Proving Temple's hypothesis for ¹Ag, ³B₃u and ¹B₃u in H₅³⁺ (flat bow tie, R = 1.25 bohr)

Two electrons move in the continuum around fixed nuclei: the equilateral triangles H(1)–H(2)–H(3) and H(1)–H(4)–H(5), of side R, point in opposite directions from H(1), in one plane, with H(2) on the same side as H(4), where R = 1.25. In atomic units Ĥ = h₁ + h₂ + 1/r₁₂, with h = −∇²/2 − 1/r_H(1) − 1/r_H(2) − 1/r_H(3) − 1/r_H(4) − 1/r_H(5). Energies omit the nuclear repulsion, 6·1/1.25 + 2·1/2.165 + 2·1/2.5 ≈ 6.524. The point group is D2h, with H(1) at (0, 0, 0) and H(2) at (−1.08, 0.63, 0) and the others placed by symmetry. In each of the sectors ¹Ag (totally symmetric), ³B₃u (transforming like x) and ¹B₃u, the levels are E₀ ≤ E₁ ≤ …, with each multiplet counted once. How much repulsion must a bound on E₁ keep for Temple's inequality to bound E₀?

Bounds are rounded outwards (lower ones and ρ down, upper ones up). Gaps and widths come from the printed numbers, and the gaps are rounded up.

For a normalized ψ of K symmetrized correlated Gaussians, λ = ⟨Ĥ⟩ is an upper bound and r = (Ĥ − λ)ψ is the residual. If λ < ρ ≤ E₁, then (Ĥ − E₀)(Ĥ − ρ) ≥ 0, which gives Temple's E₀ ≥ λ − ‖r‖²/(ρ − λ). Even with half its kinetic energy, h is certified to stay above −4.4. So with T the electrons' kinetic energy and any s > 0, Ĥ + c ≥ (T + s)/2 for c = 8.8 + s/2. Dividing the product by Ĥ + c discounts the residual's short wavelengths, and gives the weighted bound E₀ ≥ λ − μ(ρ + c)/(ρ − λ) for a certified μ ≥ 2⟨r|(T + s)⁻¹|r⟩. Both norms are rounded up far enough to cover the rounding of λ.

The states of h below −0.674 are counted by the eigenvalues above 1 of its Birman–Schwinger kernel. Expanding that in 1425 Sturmians, with a bound on the rest, shows that eigenvalue number 28 is at most 0.977, so there are only 27: 7×ag + 5×b₃u + 4×b₂u + 4×b₁u + 2×b₁g + 2×b₂g + 2×b₃g + au. Gaussian orbitals |i⟩ approximate those, and b₁u + 3×ag + b₂u + b₁g + b₂g + b₃g + b₃u more, marked °, allow for correlation. Bounds on their residuals prove h ≥ Σ eᵢ|i⟩⟨i| − 0.674(1 − P), where P projects on all 36. These are the main ones used below, with their radius about the centre of charge, their mean inverse distance from each kind of centre (which shows where they sit) and their e:

orbital | √⟨r²⟩ | ⟨1/r_H(1)⟩ | ⟨1/r_H(2)⟩ | e
1ag | 1.11 | 1.34 | 0.82 | −3.529
1b₃u | 1.53 | 0.79 | 0.85 | −2.697
2ag | 2.1 | 0.87 | 0.61 | −1.748
3ag | 2.5 | 0.50 | 0.49 | −1.411
2b₃u | 3.2 | 0.41 | 0.41 | −1.204
5ag | 4.1 | 0.43 | 0.33 | −0.930
3b₃u | 3.6 | 0.33 | 0.35 | −0.830
5b₃u | 5.6 | 0.25 | 0.25 | −0.694
6b₃u° | 3.1 | 0.80 | 0.61 | −0.174

Without repulsion a configuration has its bare energy, the sum of its e. A state with an electron outside P is only known to lie above −3.529 − 0.674 = −4.203, a ceiling on every bound from these orbitals. Bazley's projection restores part of the repulsion: by Cauchy–Schwarz, 1/r₁₂ is at least the operator that is (Q r₁₂ Q)⁻¹ on a set Q of configurations and 0 elsewhere, so that replacement lowers every level. A bound is set either by an eigenvalue of the matrix inside Q or by something left outside. Q starts from the lowest two configurations. Each later step adds the lowest one outside if that holds the bound down, and otherwise the one that gains most at that step. The first few give a certificate: with their bare energies D on a diagonal and a rounded matrix M ≥ Q r₁₂ Q, completing squares in D + M⁻¹ − x leaves as many negative ones as there are eigenvalues below x. That is done with the exact M⁻¹ and shown rounded, without terms under 0.0005, and rounding M and x can leave it a little below the table's row for the same configurations. The conclusions use each table's last row, and not these short certificates. Each table also shows how far below λ the two bounds on E₀ fall with that ρ, rounded up.

¹Ag has 10·11/2 (ag⊗ag) + 6·7/2 (b₃u⊗b₃u) + 5·6/2 (b₂u⊗b₂u) + 5·6/2 (b₁u⊗b₁u) + 3·4/2 (b₁g⊗b₁g) + 3·4/2 (b₂g⊗b₂g) + 3·4/2 (b₃g⊗b₃g) + 1·2/2 (au⊗au) = 125 configurations. With K = 128 (52 s), λ = −6.2365351, ‖r‖² = 0.0350, s = 2, c = 9.8 and μ = 8.56×10⁻⁶.

added to Q | its bare energy | ρ set by | ρ | ρ − λ | Temple gap | weighted gap
nothing |  | (1b₃u)² | −5.394 | 0.8425351 | 0.0416 | 0.0000448
(1ag)² | −3.529 − 3.529 = −7.058 | (1b₃u)² | −5.394 | 0.8425351 | 0.0416 | 0.0000448
(1b₃u)² | −2.697 − 2.697 = −5.394 | 1ag 2ag | −5.277 | 0.9595351 | 0.0365 | 0.0000404
1ag 2ag | −3.529 − 1.748 = −5.277 | 1ag 3ag | −4.940 | 1.2965351 | 0.0270 | 0.0000321
1ag 3ag | −3.529 − 1.411 = −4.940 | Q's matrix | −4.892 | 1.3445351 | 0.0261 | 0.0000313
1b₃u 2b₃u | −2.697 − 1.204 = −3.901 | Q's matrix | −4.878 | 1.3585351 | 0.0258 | 0.0000311
(2ag)² | −1.748 − 1.748 = −3.496 | Q's matrix | −4.868 | 1.3685351 | 0.0256 | 0.0000309
all 125 |  | Q's matrix | −4.823 | 1.4135351 | 0.0248 | 0.0000302

Dropping the repulsion already gives ρ > λ. For the first three, with x = −4.893:

rows of M | rows of M⁻¹, to four decimals | diagonal of D + M⁻¹ − x
1.438  −0.327  0.404 | 0.7524  0.0978  −0.1235 | −1.4126
−0.327  1.958  −0.441 | 0.0978  0.5487  0.0958 | 0.0477
0.404  −0.441  2.112 | −0.1235  0.0958  0.5171 | 0.1331

The quadratic form is about −1.413(v₁ − 0.069v₂ + 0.087v₃)² + 0.144(v₃ + 0.607v₂)² + 0.0015v₂². Outside Q nothing is below 1ag 3ag at −4.940, so E₁ ≥ −4.94.

³B₃u has 10·6 (ag⊗b₃u) + 5·3 (b₂u⊗b₁g) + 5·3 (b₁u⊗b₂g) + 3·1 (b₃g⊗au) = 93 configurations. With K = 128 (51 s), λ = −5.6915017, ‖r‖² = 0.0332, s = 2, c = 9.8 and μ = 7.23×10⁻⁶.

added to Q | its bare energy | ρ set by | ρ | ρ − λ | Temple gap | weighted gap
nothing |  | 1ag 2b₃u | −4.733 | 0.9585017 | 0.0347 | 0.0000383
1ag 1b₃u | −3.529 − 2.697 = −6.226 | 1ag 2b₃u | −4.733 | 0.9585017 | 0.0347 | 0.0000383
1ag 2b₃u | −3.529 − 1.204 = −4.733 | 1b₃u 2ag | −4.445 | 1.2465017 | 0.0267 | 0.0000311
1b₃u 2ag | −2.697 − 1.748 = −4.445 | Q's matrix | −4.416 | 1.2755017 | 0.0261 | 0.0000306
1ag 5b₃u | −3.529 − 0.694 = −4.223 | Q's matrix | −4.410 | 1.2815017 | 0.0260 | 0.0000305
1ag 6b₃u° | −3.529 − 0.174 = −3.703 | Q's matrix | −4.402 | 1.2895017 | 0.0258 | 0.0000303
1b₃u 5ag | −2.697 − 0.930 = −3.627 | Q's matrix | −4.399 | 1.2925017 | 0.0257 | 0.0000303
all 93 |  | Q's matrix | −4.392 | 1.2995017 | 0.0256 | 0.0000301

Dropping the repulsion already gives ρ > λ. For the first three, with x = −4.418:

rows of M | rows of M⁻¹, to four decimals | diagonal of D + M⁻¹ − x
2.08  −0.30  −0.53 | 0.5109  0.0389  0.0961 | −1.2971
−0.30  3.22  0.29 | 0.0389  0.3166  −0.0264 | 0.0016
−0.53  0.29  2.70 | 0.0961  −0.0264  0.3921 | 0.3651

The quadratic form is about −1.297(v₁ − 0.030v₂ − 0.074v₃)² + 0.372(v₃ − 0.063v₂)² + 0.0012v₂². Outside Q nothing is below 1ag 3b₃u at −4.359, so E₁ ≥ −4.418, against the table's −4.416.

¹B₃u has 10·6 (ag⊗b₃u) + 5·3 (b₂u⊗b₁g) + 5·3 (b₁u⊗b₂g) + 3·1 (b₃g⊗au) = 93 configurations. With K = 128 (55 s), λ = −5.3913933, ‖r‖² = 0.0427, s = 2, c = 9.8 and μ = 1.45×10⁻⁵.

added to Q | its bare energy | ρ set by | ρ | ρ − λ | Temple gap | weighted gap
nothing |  | 1ag 2b₃u | −4.733 | 0.6583933 | 0.0649 | 0.0001116
1ag 1b₃u | −3.529 − 2.697 = −6.226 | 1ag 2b₃u | −4.733 | 0.6583933 | 0.0649 | 0.0001116
1ag 2b₃u | −3.529 − 1.204 = −4.733 | 1b₃u 2ag | −4.445 | 0.9463933 | 0.0452 | 0.0000821
1b₃u 2ag | −2.697 − 1.748 = −4.445 | Q's matrix | −4.404 | 0.9873933 | 0.0433 | 0.0000793
1ag 6b₃u° | −3.529 − 0.174 = −3.703 | Q's matrix | −4.396 | 0.9953933 | 0.0429 | 0.0000788
1ag 5b₃u | −3.529 − 0.694 = −4.223 | Q's matrix | −4.385 | 1.0063933 | 0.0425 | 0.0000781
1b₃u 5ag | −2.697 − 0.930 = −3.627 | Q's matrix | −4.383 | 1.0083933 | 0.0424 | 0.0000779
all 93 |  | Q's matrix | −4.371 | 1.0203933 | 0.0419 | 0.0000772

Dropping the repulsion already gives ρ > λ. For the first three, with x = −4.404:

rows of M | rows of M⁻¹, to four decimals | diagonal of D + M⁻¹ − x
1.415  −0.373  0.099 | 0.7300  0.0830  −0.0207 | −1.0920
−0.373  3.189  −0.367 | 0.0830  0.3297  0.0558 | 0.0007
0.099  −0.367  2.021 | −0.0207  0.0558  0.5060 | 0.4650

The quadratic form is about −1.092(v₁ − 0.076v₂ + 0.019v₃)² + 0.465(v₃ + 0.117v₂)² + 0.0007v₂². Outside Q nothing is below 1ag 3b₃u at −4.359, so E₁ ≥ −4.404.

Below, E₀ is enclosed by λ and the smallest gap. Separate Ritz calculations bound E₁ from above. The width of E₀'s enclosure is given relative to the ionization energy (the ion's ground energy, from a separate trial function, less this level's upper bound: −3.528 + 6.236 = 2.708 for ¹Ag, −3.528 + 5.691 = 2.163 for ³B₃u, −3.528 + 5.391 = 1.863 for ¹B₃u).

sector | leading configurations of E₀ → E₁ (uncertified) | E₀ | width | E₁ | E₁ − E₀
¹Ag | (1ag)² (96%) → (1b₃u)² (71%) | [−6.2365653, −6.2365351] | 0.0011% | [−4.823, −4.795] | [1.413, 1.442]
³B₃u | 1ag 1b₃u (99%) → 1ag 2b₃u (95%) | [−5.6915318, −5.6915017] | 0.0014% | [−4.392, −4.383] | [1.299, 1.309]
¹B₃u | 1ag 1b₃u (96%) → 1ag 2b₃u (89%) | [−5.3914705, −5.3913933] | 0.0041% | [−4.371, −4.352] | [1.020, 1.040]

The second Ritz value of ψ's Gaussians, −4.782 in ¹Ag, −4.349 in ³B₃u and −4.332 in ¹B₃u, is above E₁ and would be a false ρ. The lowest triplet is ³B₃u, as the same methods give ³B₂u ≥ −5.201, ³B₁u ≥ −4.912, ³Ag ≥ −4.796 and at least −4.658 in every other sector.